Is there a gap in a chain of 4 species with biased exchange?

Each site of an infinite chain has the states |0⟩, |1⟩, |2⟩, |3⟩, and H = Σhᵢ, where hᵢ acts on 2 consecutive sites as P₁ + P₂ + P₃ + P₄ + P₅ + P₆, with orthogonal projectors on
P₁: 3|01⟩ − |10⟩
P₂: 3|02⟩ − |20⟩
P₃: |03⟩ − 4|30⟩
P₄: |12⟩ − 4|21⟩
P₅: 2|13⟩ − 3|31⟩
P₆: 2|23⟩ − 3|32⟩
Bound Δ, the infimum of the positive spectrum over all finite defects and domain walls between zero-energy states.

All bounds are rounded outwards (lower ones down, upper ones up). The factor after “at least” comes from the printed bounds, and is rounded down.

The moves conserve the counts N(1), N(2) and N(3). Up to period 3, the repeating patterns on which no term acts are 0, 1, 2 and 3.

Upper bounds. H maps a finite defect in such patterns only to other shapes and positions of it, and any positive level among these is at least Δ (z is the Bloch phase per step, tried at ±1). A search of hundreds of defects for low levels gave these examples:
- …000 3 000… only hops, in steps of 1. On it 17H = 17 − 4z − 4z⁻¹. At z = 1 this is 9/17.
- …000 1 000… only hops, in steps of 1. On it 10H = 10 − 3z − 3z⁻¹. At z = 1 this is 2/5.
- …111 3 111… only hops, in steps of 1. On it 13H = 13 − 6z − 6z⁻¹. At z = 1 this is 1/13.

On 3 sites, h₁+h₂ splits the strings on which it acts into connected classes:
001 010 100 (and 3 more with this spectrum): [[9,−3,0], [−3,10,−3], [0,−3,1]]/10, eigenvalues 0, 7/10, 13/10
003 030 300 (and 3 more with this spectrum): [[1,−4,0], [−4,17,−4], [0,−4,16]]/17, eigenvalues 0, 13/17, 21/17
012 021 102 120 201 210: [[163,−40,−51,0,0,0], [−40,313,0,0,−51,0], [−51,0,170,−51,0,0], [0,0,−51,27,0,−40], [0,−51,0,0,170,−51], [0,0,0,−40,−51,177]]/170, eigenvalues 0, 7/10 (×2), 13/10 (×2), 2
013 031 103 130 301 310 (and 1 more with this spectrum): [[2669,−1020,−663,0,0,0], [−1020,1660,0,0,−520,0], [−663,0,351,−520,0,0], [0,0,−520,2760,0,−1020], [0,−520,0,0,4069,−663], [0,0,0,−1020,−663,1751]]/2210, characteristic polynomial x(x − 2)(34x² − 68x + 25)², eigenvalues 0, (34 − 3√34)/34 (×2), (34 + 3√34)/34 (×2), 2
113 131 311 (and 3 more with this spectrum): [[4,−6,0], [−6,13,−6], [0,−6,9]]/13, eigenvalues 0, 7/13, 19/13
123 132 213 231 312 321: [[81,−102,−52,0,0,0], [−102,221,0,0,−102,0], [−52,0,276,−102,0,0], [0,0,−102,221,0,−102], [0,−102,0,0,166,−52], [0,0,0,−102,−52,361]]/221, eigenvalues 0, 7/13 (×2), 19/13 (×2), 2

Lower bounds. Let εₘ be the least nonzero level of m consecutive terms with open ends. Terms more than 1 apart commute, so their products are ≥ 0, and ‖h‖ ≤ 1. Squaring the block and adding its translates, as Knabe did, then gives Δ ≥ (mεₘ − 1)/(m − 1), which no length below makes positive. Gosset and Mozgunov's weights j(m + 1 − j) on the terms give (35/32)(ε₅ − 1/7) at m = 5. A semidefinite program also finds a γ for which H² − γH splits into positive m-term pieces and positive distant products, so Δ ≥ γ.
m | largest matrix | εₘ ≥ | in the class of | Gosset–Mozgunov | unknowns in the program | γ | seconds
2 | 6 | 0.4855 | 013 | none | 6 | 0.0769230 | 0.04
3 | 24 | 0.3052 | 0113 | 0.00722 | – | not run | 0.01
4 | 60 | 0.2236 | 01113 | 0.0280 | – | not run | 0.04
5 | 180 | 0.1798 | 011113 | 0.0404 | – | not run | 0.2

A short certificate, checked exactly, is M = {h₁,h₂} + ΣᵢΣ_P aᵢ(P) Pᵢ ≥ 0, where h = ΣP:
projector | a₁, a₂ | 1 − Σa
P₁, P₂ | 2/3, 10/39 | 1/13
P₃ | 1/4, 35/52 | 1/13
P₄ | 1/2, 11/26 | 1/13
P₅, P₆ | 6/13, 6/13 | 1/13
The anticommutators have total weight 1 at distance 1, as in H², and farther terms commute and have products ≥ 0. So the translates of M add up to at most H² − (1/13)H, and Δ ≥ 1/13. On each class of connected states on which a term acts, M is
001 010 100 (and 3 more with this spectrum): [[900,−1353,351], [−1353,3142,−897], [351,−897,260]]/3900, eigenvalues 0, 0.0714, 1.03
003 030 300 (and 1 more with this spectrum): [[595,−2588,832], [−2588,11405,−4212], [832,−4212,3536]]/15028, eigenvalues 0, 0.116, 0.918
012 021 102 120 201 210: eigenvalues 0, 0.0477, 0.0714, 0.907, 1.03, …
013 031 103 130 301 310 (and 1 more with this spectrum): eigenvalues 0, 0.00895, 0.0129, 1.58, 1.62, …
112 121 211 (and 1 more with this spectrum): [[187,−852,416], [−852,4045,−2548], [416,−2548,3536]]/7514, eigenvalues 0, 0.171, 0.863
113 131 311 (and 3 more with this spectrum): [[24,−60,36], [−60,150,−90], [36,−90,54]]/169, eigenvalues 0 (×2), 228/169
123 132 213 231 312 321: [[1193,−2196,−1508,624,1224,0], [−2196,5100,624,0,−3216,624], [−1508,624,6848,−4536,0,1224], [624,0,−4536,5100,624,−5556], [1224,−3216,0,624,2447,−2444], [0,624,1224,−5556,−2444,11612]]/5746, eigenvalues 0 (×2), 0.00471, 228/169, 1.36, 2.90

The certificate meets the last defect's level, so Δ = 1/13 exactly. The level ε₅ exceeds Δ by a factor of at least 2.3.